Freezing one spin at a time: a lower bound for a C₁₃H₁₁ anion with two hexagons in the Hubbard model

The neutral parent is C₁₃H₁₁, with the SMILES [CH2]C1=C2C=CC=CC2=CC(=C)C1=C. Its 13 carbons, numbered in that order, have one π orbital each, and the 14 bonds are 1–2–…–11, 12–13, 2–12, 3–8 and 10–12. The Hamiltonian is H = −t Σ hᵢⱼ + U Σ nᵢ↑nᵢ↓, where hᵢⱼ = Σσ (c†ᵢσ cⱼσ + h.c.) hops along a bond. Here t = 1 and U = 2, so energies are in units of t.

We bound E₀, the lowest energy of this finite lattice model with 14 π electrons, from below using only 13×13 matrices.

Bounds are rounded outwards (lower ones down, upper ones up), unless marked “about”. Gaps and percentages come from the printed numbers.

The Hückel levels are ±2.420, ±1.856, ±1.509, ±1.182, ±0.885, ±0.489 and 0, so 14 free electrons close a shell below a gap of 0.489. Minimizing the one-body part and the interaction separately gives about −14.68. From above, the best determinant found, which breaks spin symmetry with |n↑ − n↓| up to 0.61, gives −9.125 and a matrix-product state of bond dimension 200 gives E₀ ≤ −10.023, a correlation energy of 0.898.

Every multiplet has a state with seven electrons of each spin. Write H = H↑ + H↓, where H↑ has the up spins' one-body terms and half of the interaction. The down electrons don't move in H↑ (a Falicov–Kimball model), so its minimum is found by freezing them on seven atoms, raising those by 1, and filling the lowest seven levels. H↓ has the same minimum. There are 1,716 patterns, and all were bounded in interval arithmetic in 0.2 s. These are the lowest eight and the highest two. A bond is cut if just one of its ends holds a frozen electron.

frozen on | equivalent patterns | bonds cut | moving electrons there | energy ≥
{2, 4, 6, 8, 10, 12, 13} | 1 | 11 | 2.50 | −5.3797
{2, 3, 4, 6, 8, 10, 13} | 1 | 11 | 2.50 | −5.3681
{2, 4, 5, 6, 8, 10, 13} | 1 | 12 | 2.51 | −5.3643
{2, 4, 6, 7, 8, 10, 13} | 1 | 12 | 2.52 | −5.3541
{1, 2, 4, 6, 8, 10, 12} | 1 | 11 | 2.59 | −5.2982
{2, 4, 6, 8, 9, 10, 13} | 1 | 12 | 2.54 | −5.2917
{1, 2, 4, 6, 8, 10, 13} | 1 | 13 | 2.62 | −5.2912
{2, 3, 5, 7, 8, 10, 13} | 1 | 11 | 2.57 | −5.2881
{1, 8, 9, 10, 11, 12, 13} | 1 | 4 | 3.42 | −4.6888
{1, 2, 9, 10, 11, 12, 13} | 1 | 2 | 3.40 | −4.6597

With {2, 4, 6, 8, 10, 12, 13} frozen, the filled levels are −1.890, −1.262, −1.073, −0.702, −0.453 and 0 (twice), and the next is 1.220. Before rounding, the filled levels add up to the table's first energy, so E₀ ≥ 2×(−5.3797) = −10.7594. That closes 84% of the distance from −14.68 to the upper bound and leaves 82% of the correlation energy.

Nothing yet makes the frozen and the moving electrons share one density, as the two spins do at Sᶻ = 0 in any multiplet. Adding Σ wᵢ(nᵢ↑ − nᵢ↓) to H↑ and subtracting it from H↓ leaves H unchanged, and keeps the halves mirror images. A moving electron now pays wᵢ and a frozen one −wᵢ. The table gives densities per spin and atom for the pattern above, each rounded on its own, and tuned values of w, with w₁ = 0.

atom | frozen | moving | trial state | w
1 | 0 | 0.80 | 0.54 | 0
2 | 1 | 0.35 | 0.52 | −0.09
3 | 0 | 0.69 | 0.54 | −0.08
4 | 1 | 0.30 | 0.52 | −0.08
5 | 0 | 0.70 | 0.54 | −0.06
6 | 1 | 0.31 | 0.52 | −0.08
7 | 0 | 0.72 | 0.54 | −0.06
8 | 1 | 0.34 | 0.53 | −0.1
9 | 0 | 0.77 | 0.62 | 0
10 | 1 | 0.35 | 0.53 | −0.1
11 | 0 | 0.83 | 0.58 | 0.04
12 | 1 | 0.52 | 0.51 | −0.09
13 | 1 | 0.33 | 0.52 | −0.01

lowest patterns now | bonds cut | filled levels' sum ≥ | Σw over the pattern | energy ≥
{2, 4, 6, 8, 10, 11, 13} | 13 | −5.5944 | −0.42 | −5.1744
{1, 3, 5, 7, 8, 10, 13} | 11 | −5.5835 | −0.41 | −5.1735
{1, 2, 4, 6, 8, 11, 13} | 11 | −5.4926 | −0.32 | −5.1726
{1, 4, 6, 8, 11, 12, 13} | 11 | −5.4915 | −0.32 | −5.1715
{1, 3, 5, 7, 9, 10, 13} | 12 | −5.4789 | −0.31 | −5.1689
{1, 2, 4, 6, 8, 11, 12} | 11 | −5.5683 | −0.4 | −5.1683

So E₀ ≥ 2×(−5.1744) = −10.3488, and the gap shrinks by 56%, to 36% of the correlation energy. For other U and electron numbers N the same steps give:

U | N | a lowest pattern at w = 0 | bonds cut | E₀ ≥ | with tuned w | E₀ ≤ (determinant)
−4 | 14 | {1, 3, 5, 7, 9, 11, 12} | 14 | −37.069 | −36.794 | −34.439
0.5 | 14 | {2, 4, 6, 8, 10, 12, 13} | 11 | −15.005 | −14.872 | −14.778
4 | 14 | {2, 4, 6, 8, 10, 12, 13} | 11 | −6.398 | −5.864 | −3.278
8 | 14 | {2, 4, 6, 8, 10, 12, 13} | 11 | 0.116 | 0.651 | 3.519
16 | 14 | {2, 4, 6, 8, 10, 12, 13} | 11 | 10.076 | 10.440 | 12.900
2 | 12 | {1, 3, 5, 7, 9, 11} | 11 | −12.760 | −12.349 | −11.125
2 | 16 | {2, 3, 4, 5, 6, 7, 8, 10} | 6 | −7.619 | −6.703 | −5.687